The anatomy of a DQG certificate for quartet ZrH, (5e, 7o)

The bond length is set to 1.86 Å. H is the Coulomb Hamiltonian of 5 electrons in the 7 natural orbitals of a ⁴B₁ CASSCF/def2-SVP (core potential on Zr) solution, with 4 inner orbitals (2 a₁, 1 b₁, 1 b₂) kept full. This finite model is defined by its integrals in double precision, and its lower bounds say nothing about the continuum.

Orbitals (C2v labels; main atomic weights):
1 (a₁): σ; H 1s 71%, Zr 4d 17%
2 (a₁): σ on Zr; Zr 5s 78%, Zr 4d 15%
3 (b₁), 4 (b₂): Zr 4dπ
5 (a₁), 6 (a₂): Zr 4dδ
7 (a₁): σ*; Zr 4d 34%, H 1s 24%, non-valence 30%

The determinant Φ with occupations |2110100⟩ and unpaired spins up lies at −46.9967 hartree. E is H's lowest quartet eigenvalue, in millihartree (mEh) from there, and −E will be called the correlation energy. Which spin and symmetry blocks of the D, Q and G conditions carry the lower bound, and which squares hold its slack?

Energy bounds are rounded outwards (lower ones down, upper ones up). The gaps and percentages that follow come from the printed numbers, except the channels' shares in Φ and Ψ, which are rounded to add up to 100%.

⟨H⟩ is linear in the one- and two-electron density matrices (the moments), so its minimum under conditions that every state obeys is a lower bound, here certified in interval arithmetic. The minimizing moments are called the optimum. With annihilators a, occupations n = a†a and their total N, ⟨B†B⟩ ≥ 0 for any linear combination B of monomials aa (D), a†a† (Q) or a†a (G). For aaa (T1) or a†aa (T2), the three-electron terms cancel in ⟨B†B + BB†⟩ ≥ 0. T2′ is ⟨B†B + CC†⟩ ≥ 0, where C is of type a†aa and B adds single annihilators to it. The moments are averaged over the quartet (Φ's and Ψ's below, too), and obey the sum rules ⟨S²⟩ = 15/4 and ⟨X(N − 5)⟩ = 0 for X = 1 or a†a. So the 5 electrons form 5/2 singlet and 15/2 triplet pairs, and the 9 holes 21/2 and 51/2. The singlet operators are P(p,q) = (a_p↑a_q↓ + a_q↑a_p↓)/√2, P(p,p) = a_p↑a_p↓ and C(p,q) = (a†_p↑a_q↑ + a†_p↓a_q↓)/√2, and the triplets are represented by R(p,q) = a_p↑a_q↑ and M(p,q) = a†_p↑a_q↓. Each condition thus splits into a singlet and a triplet channel, which are matrices with a row for each operator.

Full CI (60 ⁴B₁ functions) gives a state Ψ with the leading weights |2110100⟩ 0.493, |2101010⟩ 0.493, |0110102⟩ 0.0055, |0101012⟩ 0.0055, |0210101⟩ 0.00048, |0201011⟩ 0.00048 and occupations 1.974, 1.000, 0.500, 0.500, 0.500, 0.500, 0.025. With such a weight, Φ may lie well above the Hartree–Fock determinant, which would make relative gaps look smaller. Another quartet has practically the same energy, so an optimum may resemble a mixture of states more than Ψ. Ψ proves E ≤ −23.4585 and is numerically exact, so a lower bound's gap to that is its own slack. DQG gives E ≥ −25.99 in 0.2 s, a gap of 2.5315 mEh, or 11% of the correlation energy.

The multipliers found write H − L = Σ w B†B, with L the bound and w ≥ 0 in mEh, up to the sum rules and the spin average. So in Φ the squares add up to −L = 25.99 mEh. These are the largest, with the leading terms of each normalized B (all such details are uncertified).
block | terms of B that annihilate Φ | its other terms | w | ⟨B†B⟩ in Φ | product
G triplet A₁ | 0.96 M(1,7) − 0.22 M(1,1) + … | −0.11 M(7,1) − 0.04 M(7,2) − 0.04 M(2,1) + 0.02 M(3,3) + … | 793 | 0.014 | 11.1
G singlet B₂ | 0.57 C(4,7) − 0.53 C(1,4) − 0.33 C(5,4) + … | −0.33 C(6,3) − 0.28 C(4,5) + … | 68.9 | 0.096 | 6.61
Q singlet A₁ | 0.84 P†(1,1) + 0.47 P†(1,7) + 0.25 P†(1,2) + … | 0.10 P†(7,7) + 0.04 P†(2,7) + 0.02 P†(4,4) | 226 | 0.012 | 2.71
D singlet A₁ | 0.89 P(1,7) + 0.43 P(7,7) + 0.16 P(2,7) + … | 0.05 P(1,1) + 0.02 P(1,2) | 590 | 0.0032 | 1.89
That is 86% of the sum.

In Ψ they add up to the gap, and the bound would be exact if every B annihilated Ψ. These are the largest there.
block | terms of B that annihilate Φ | its other terms | w | ⟨B†B⟩ in Ψ | product
G singlet B₂ | 0.57 C(4,7) − 0.53 C(1,4) − 0.33 C(5,4) + … | −0.33 C(6,3) − 0.28 C(4,5) + … | 68.9 | 0.0047 | 0.324
G singlet B₁ | 0.57 C(3,7) − 0.53 C(1,3) + 0.33 C(5,3) + … | 0.04 C(7,3) − 0.03 C(3,1) | 68.9 | 0.0047 | 0.324
G triplet A₁ | 0.96 M(1,7) − 0.22 M(1,1) + … | −0.11 M(7,1) − 0.04 M(7,2) − 0.04 M(2,1) + 0.02 M(3,3) + … | 793 | 0.00031 | 0.246
D singlet A₁ | 0.52 P(3,3) + 0.52 P(4,4) + 0.41 P(2,2) + … | −0.04 P(1,2) + 0.04 P(1,1) | 115 | 0.0011 | 0.127
That is 40% of the sum.

Each channel's share of those two sums, over all its squares before rounding, and the bound without it:
channel | rows | in Φ | in Ψ | E ≥ without it | factor on the gap
D singlet | 28 | 9% | 23% | −63.4 | ×15.8
D triplet | 21 | 4% | 9% | −26.46 | ×1.19
Q singlet | 28 | 11% | 7% | −27.24 | ×1.49
Q triplet | 21 | < 1% | < 1% | −25.99 | ×1.00
G singlet | 49 | 33% | 49% | −48.5 | ×9.89
G triplet | 49 | 43% | 12% | −28.46 | ×1.98

Without the D singlet, the optimum violates D, for example on orbital 5 [Zr 4dδ]. For B = a₅↓a₅↑, B†B = n₅↑n₅↓ has the rounded mean 0.000 in Ψ, but −0.125 in that optimum.

Without the G singlet, the optimum violates G, for example on orbitals 2 [σ on Zr] and 5 [Zr 4dδ]. Take B₁ = a†₂↑a₅↑ and B₂ = a†₂↓a₅↓.
rounded mean of | Ψ | optimum
B₁†B₁ = (1−n₂↑)n₅↑ = n₅↑ − n₂↑n₅↑ | 0.083 | 0.055
B₂†B₂ = (1−n₂↓)n₅↓ = n₅↓ − n₂↓n₅↓ | 0.083 | 0.055
B₁†B₂ = a†₅↑a₂↑a†₂↓a₅↓ = −a†₂↓a†₅↑a₅↓a₂↑ | −0.083 | −0.162
In the last column the cross term's size exceeds the Cauchy–Schwarz limit √(0.055×0.055) = 0.055. For B = B₁ + B₂, ⟨B†B⟩ = 0.055 + 0.055 − 2×0.162 = −0.214, against 0.000 in Ψ.

Without the G triplet, the optimum violates G, for example on orbitals 1 [σ] and 7 [σ*]. Take B₁ = a†₇↑a₁↓ and B₂ = a†₁↑a₇↓.
rounded mean of | Ψ | optimum
B₁†B₁ = n₁↓(1−n₇↑) = n₁↓ − n₁↓n₇↑ | 0.987 | 0.980
B₂†B₂ = (1−n₁↑)n₇↓ = n₇↓ − n₁↑n₇↓ | 0.012 | 0.012
B₁†B₂ = a†₁↓a₇↑a†₁↑a₇↓ = −a†₁↑a†₁↓a₇↓a₇↑ | 0.104 | 0.126
In the last column the cross term's size exceeds the Cauchy–Schwarz limit √(0.980×0.012) = 0.108. For B = B₁ − 6B₂, ⟨B†B⟩ = 0.980 + 36×0.012 − 12×0.126 = −0.100, against 0.171 in Ψ.

Without the Q singlet, the optimum violates Q, for example on orbitals 1 [σ] and 2 [σ on Zr]. Take B₁ = a†₁↑a†₁↓ and B₂ = a†₂↑a†₂↓.
rounded mean of | Ψ | optimum
B₁†B₁ = (1−n₁↑)(1−n₁↓) = 1 − n₁↑ − n₁↓ + n₁↑n₁↓ | 0.012 | 0.013
B₂†B₂ = (1−n₂↑)(1−n₂↓) = 1 − n₂↑ − n₂↓ + n₂↑n₂↓ | 0.001 | 0.008
B₁†B₂ = a₁↓a₁↑a†₂↑a†₂↓ = a†₂↑a†₂↓a₁↓a₁↑ | 0.000 | −0.065
In the last column the cross term's size exceeds the Cauchy–Schwarz limit √(0.013×0.008) = 0.010. For B = B₁ + B₂, ⟨B†B⟩ = 0.013 + 0.008 − 2×0.065 = −0.109, against 0.013 in Ψ.

Without the D triplet, the optimum violates D, for example on orbitals 3, 4 [Zr 4dπ] and 5, 6 [Zr 4dδ]. Take B₁ = a₆↑a₅↑ and B₂ = a₄↑a₃↑.
rounded mean of | Ψ | optimum
B₁†B₁ = n₅↑n₆↑ | 0.000 | 0.037
B₂†B₂ = n₃↑n₄↑ | 0.000 | 0.000
B₁†B₂ = a†₅↑a†₆↑a₄↑a₃↑ | 0.000 | 0.084
In the last column B₂ has a mean square of about zero, which by Cauchy–Schwarz leaves no room for such a cross term. For B = B₁ − B₂, ⟨B†B⟩ = 0.037 + 0.000 − 2×0.084 = −0.131, against 0.000 in Ψ.

Dropping a single symmetry block of G gives these lower bounds, and factors on the gap.
symmetry | rows | singlet | triplet
A₁ | 19 | −43.12 (×7.77) | −28.46 (×1.98)
A₂ | 10 | −27.73 (×1.69) | −25.99 (×1.00)
B₁ | 10 | −29.29 (×2.30) | −25.99 (×1.00)
B₂ | 10 | −29.29 (×2.30) | −25.99 (×1.00)

Adding three-index channels to DQG, one at a time:
added | rows | E ≥ | gap closed | seconds
T1 doublet | 112 | −24.481 | 60% | 0.3
T1 quartet | 35 | −25.82 | 6.7% | 0.2
T2′ doublet | 350 | −23.5166 | 98% | 1.1
T2′ quartet | 147 | −25.62 | 15% | 0.4
all four | 644 | −23.5068 | 98% | 1.7